Testing a trial state with one node for a three-term power-law potential in two dimensions

(a) A particle in two dimensions has H = −∇² + V with V = 2r − 16/r + 3/r² (ħ²/2m = 1). E₀ < E₁ < … are its levels with angular momentum ℓ = 1. Writing ψ = re^(iθ)f(r) makes f a radial function in 4 dimensions, with ∇²f = f″ + 3f′/r and weight r³. The state f = (r − 7/8)φ with φ = r e^(−3r) has as many nodes as the eigenfunction of E₁, and mean energy C. Prove or refute the claim E₁ ≤ C.
(b) A particle in two dimensions has H = −∇² + V with V = 2r − 16/r + 5/r² (ħ²/2m = 1). E₀ < E₁ < … are its levels with angular momentum ℓ = 2. Writing ψ = r²e^(2iθ)f(r) makes f a radial function in 6 dimensions, with ∇²f = f″ + 5f′/r and weight r⁵. The state f = (r − 3/2)φ with φ = r e^(−3r) has as many nodes as the eigenfunction of E₁, and mean energy C. Prove or refute the claim E₁ ≤ C.
(c) A particle in two dimensions has H = −∇² + V with V = 2r − 16/r + 7/r² (ħ²/2m = 1). E₀ < E₁ < … are its levels with angular momentum ℓ = 3. Writing ψ = r³e^(3iθ)f(r) makes f a radial function in 8 dimensions, with ∇²f = f″ + 7f′/r and weight r⁷. The state f = (r − 2)φ with φ = r² e^(−3r) has as many nodes as the eigenfunction of E₁, and mean energy C. Prove or refute the claim E₁ ≤ C.

Bounds are rounded outwards (lower ones down, upper ones up), and C is rounded towards E₁. Gaps and percentages come from the rounded numbers as printed.

(a) The variational principle covers the trial state only if it is orthogonal to the exact lowest state. Here f′/φ = −3r + 37/8 − 7/(8r). Averaging over the normalized φ², ⟨rⁿ⁺¹⟩/⟨rⁿ⟩ = (n + 6)/6, so ⟨1/r²⟩ = 9/5, ⟨1/r⟩ = 6/5, ⟨r⟩ = 1, ⟨r²⟩ = 7/6 and ⟨r³⟩ = 14/9. Then
  norm = ⟨r² − 7r/4 + 49/64⟩ = 7/6 − 7/4 + 49/64 = 35/192
  kinetic = ⟨9r² − 111r/4 + 1705/64 − 259/(32r) + 49/(64r²)⟩ = 21/2 − 111/4 + 1705/64 − 777/80 + 441/320 = 169/160
  potential = ⟨2r³ − 7r²/2 − 463r/32 + 31 − 35/(2r) + 147/(64r²)⟩ = 28/9 − 49/12 − 463/32 + 31 − 21 + 1323/320 = −3763/2880
so C = (169/160 − 3763/2880)/(35/192) = −103/75 > −1.38.

The Kratzer potential V₀ = 3/r² − 20/r has levels eₙ = −400/(2n + 5)². Since
  r(V − V₀ − 45/8) = 2r² − 45r/8 + 4 = 2(r − 45/32)² + 23/512 ≥ 0
min–max gives E₁ ≥ −400/49 + 45/8 = −995/392.

A second Ritz value is always an upper bound. Take φ = r^(3/2) e^(−3r) and the orthogonal χ = (r − 7/6)φ. Matrix elements are taken as (g, Hh) = ∫(g′h′ + Vgh). Averaging over the normalized φ², ⟨rⁿ⁺¹⟩/⟨rⁿ⟩ = (n + 7)/6, so ⟨1/r²⟩ = 6/5, ⟨1/r⟩ = 1, ⟨r⟩ = 7/6, ⟨r²⟩ = 14/9 and ⟨r³⟩ = 7/3. Then
  (φ, Hφ) = ⟨2r + 9 − 25/r + 21/(4r²)⟩ = 7/3 + 9 − 25 + 63/10 = −221/30
  (φ, Hχ) = ⟨2r² + 20r/3 − 77/2 + 431/(12r) − 49/(8r²)⟩ = 28/9 + 70/9 − 77/2 + 431/12 − 147/20 = 43/45
  (χ, Hχ) = ⟨2r³ + 13r²/3 − 887r/18 + 521/6 − 448/(9r) + 343/(48r²)⟩ = 14/3 + 182/27 − 6209/108 + 521/6 − 448/9 + 343/40 = −163/360
  ‖χ‖² = ⟨r² − 7r/3 + 49/36⟩ = 14/9 − 49/18 + 49/36 = 7/36
The Ritz values solve (E + 221/30)(E + 163/70) = 7396/1575, so E₀ ≤ −509/105 − √((529/210)² + 7396/1575) < −8.17 and E₁ ≤ −509/105 + √((529/210)² + 7396/1575) < −1.52. That is less than C, so the claim is true here.

So −2.54 ≤ E₁ ≤ −1.52, a gap of 15% of the spacing E₁ − E₀ (6.86). Numerically (uncertified) E₁ ≈ −1.593. On the same scale the lower bound misses it by 14%, and the upper by 1.1%.

(b) Here f′/φ = −3r + 13/2 − 3/(2r). Averaging over the normalized φ², ⟨rⁿ⁺¹⟩/⟨rⁿ⟩ = (n + 8)/6, so ⟨1/r²⟩ = 6/7, ⟨1/r⟩ = 6/7, ⟨r⟩ = 4/3, ⟨r²⟩ = 2 and ⟨r³⟩ = 10/3. Then
  norm = ⟨r² − 3r + 9/4⟩ = 2 − 4 + 9/4 = 1/4
  kinetic = ⟨9r² − 39r + 205/4 − 39/(2r) + 9/(4r²)⟩ = 18 − 52 + 205/4 − 117/7 + 27/14 = 69/28
  potential = ⟨2r³ − 6r² − 23r/2 + 53 − 51/r + 45/(4r²)⟩ = 20/3 − 12 − 46/3 + 53 − 306/7 + 135/14 = −73/42
so C = (69/28 − 73/42)/(1/4) = 61/21 > 2.90.

The Kratzer potential V₀ = 5/r² − 21/r has levels eₙ = −441/(2n + 7)². Since
  r(V − V₀ − 120/19) = 2r² − 120r/19 + 5 = 2(r − 30/19)² + 5/361 ≥ 0
min–max gives E₁ ≥ −49/9 + 120/19 = 149/171.

Take φ = r² e^(−3r) and the orthogonal χ = (r − 5/3)φ. Averaging over the normalized φ², ⟨rⁿ⁺¹⟩/⟨rⁿ⟩ = (n + 10)/6, so ⟨1/r²⟩ = 1/2, ⟨1/r⟩ = 2/3, ⟨r⟩ = 5/3, ⟨r²⟩ = 55/18 and ⟨r³⟩ = 55/9. Then
  (φ, Hφ) = ⟨2r + 9 − 28/r + 9/r²⟩ = 10/3 + 9 − 56/3 + 9/2 = −11/6
  (φ, Hχ) = ⟨2r² + 17r/3 − 46 + 173/(3r) − 15/r²⟩ = 55/9 + 85/9 − 46 + 346/9 − 15/2 = 1/2
  (χ, Hχ) = ⟨2r³ + 7r²/3 − 526r/9 + 427/3 − 1030/(9r) + 25/r²⟩ = 110/9 + 385/54 − 2630/27 + 427/3 − 2060/27 + 25/2 = 13/27
  ‖χ‖² = ⟨r² − 10r/3 + 25/9⟩ = 55/18 − 50/9 + 25/9 = 5/18
The Ritz values solve (E + 11/6)(E − 26/15) = 9/10, so E₀ ≤ −1/20 − √((107/60)² + 9/10) < −2.06 and E₁ ≤ −1/20 + √((107/60)² + 9/10) = √14689/60 − 1/20 < 1.97. That is less than C, so the claim is true here.

So 0.87 ≤ E₁ ≤ 1.97, a gap of 27% of the spacing E₁ − E₀ (4.07). Numerically (uncertified) E₁ ≈ 1.941. On the same scale the lower bound misses it by 26%, and the upper by 0.71%.

(c) Here f′/φ = −3r + 9 − 4/r. Averaging over the normalized φ², ⟨rⁿ⁺¹⟩/⟨rⁿ⟩ = (n + 12)/6, so ⟨1/r²⟩ = 18/55, ⟨1/r⟩ = 6/11, ⟨r⟩ = 2, ⟨r²⟩ = 13/3 and ⟨r³⟩ = 91/9. Then
  norm = ⟨r² − 4r + 4⟩ = 13/3 − 8 + 4 = 1/3
  kinetic = ⟨9r² − 54r + 105 − 72/r + 16/r²⟩ = 39 − 108 + 105 − 432/11 + 288/55 = 108/55
  potential = ⟨2r³ − 8r² − 8r + 71 − 92/r + 28/r²⟩ = 182/9 − 104/3 − 16 + 71 − 552/11 + 504/55 = −229/495
so C = (108/55 − 229/495)/(1/3) = 743/165 > 4.503.

The Kratzer potential V₀ = 7/r² − 27/r has levels eₙ = −729/(2n + 9)². Since
  r(V − V₀ − 75/8) = 2r² − 75r/8 + 11 = 2(r − 75/32)² + 7/512 ≥ 0
min–max gives E₁ ≥ −729/121 + 75/8 = 3243/968.

Take φ = r^(5/2) e^(−3r) and the orthogonal χ = (r − 13/6)φ. Averaging over the normalized φ², ⟨rⁿ⁺¹⟩/⟨rⁿ⟩ = (n + 13)/6, so ⟨1/r²⟩ = 3/11, ⟨1/r⟩ = 1/2, ⟨r⟩ = 13/6, ⟨r²⟩ = 91/18 and ⟨r³⟩ = 455/36. Then
  (φ, Hφ) = ⟨2r + 9 − 31/r + 53/(4r²)⟩ = 13/3 + 9 − 31/2 + 159/44 = 191/132
  (φ, Hχ) = ⟨2r² + 14r/3 − 107/2 + 995/(12r) − 689/(24r²)⟩ = 91/9 + 91/9 − 107/2 + 995/24 − 689/88 = 139/396
  (χ, Hχ) = ⟨2r³ + r²/3 − 1199r/18 + 1253/6 − 1924/(9r) + 8957/(144r²)⟩ = 455/18 + 91/54 − 15587/108 + 1253/6 − 962/9 + 8957/528 = 817/528
  ‖χ‖² = ⟨r² − 13r/3 + 169/36⟩ = 91/18 − 169/18 + 169/36 = 13/36
The Ritz values solve (E − 191/132)(E − 2451/572) = 19321/56628, so E₀ ≤ 2459/858 − √((2435/1716)² + 19321/56628) < 1.332 and E₁ ≤ 2459/858 + √((2435/1716)² + 19321/56628) < 4.401. That is less than C, so the claim is true here.

So 3.350 ≤ E₁ ≤ 4.401, a gap of 34% of the spacing E₁ − E₀ (3.06). Numerically (uncertified) E₁ ≈ 4.3769. On the same scale the lower bound misses it by 34%, and the upper by 0.79%.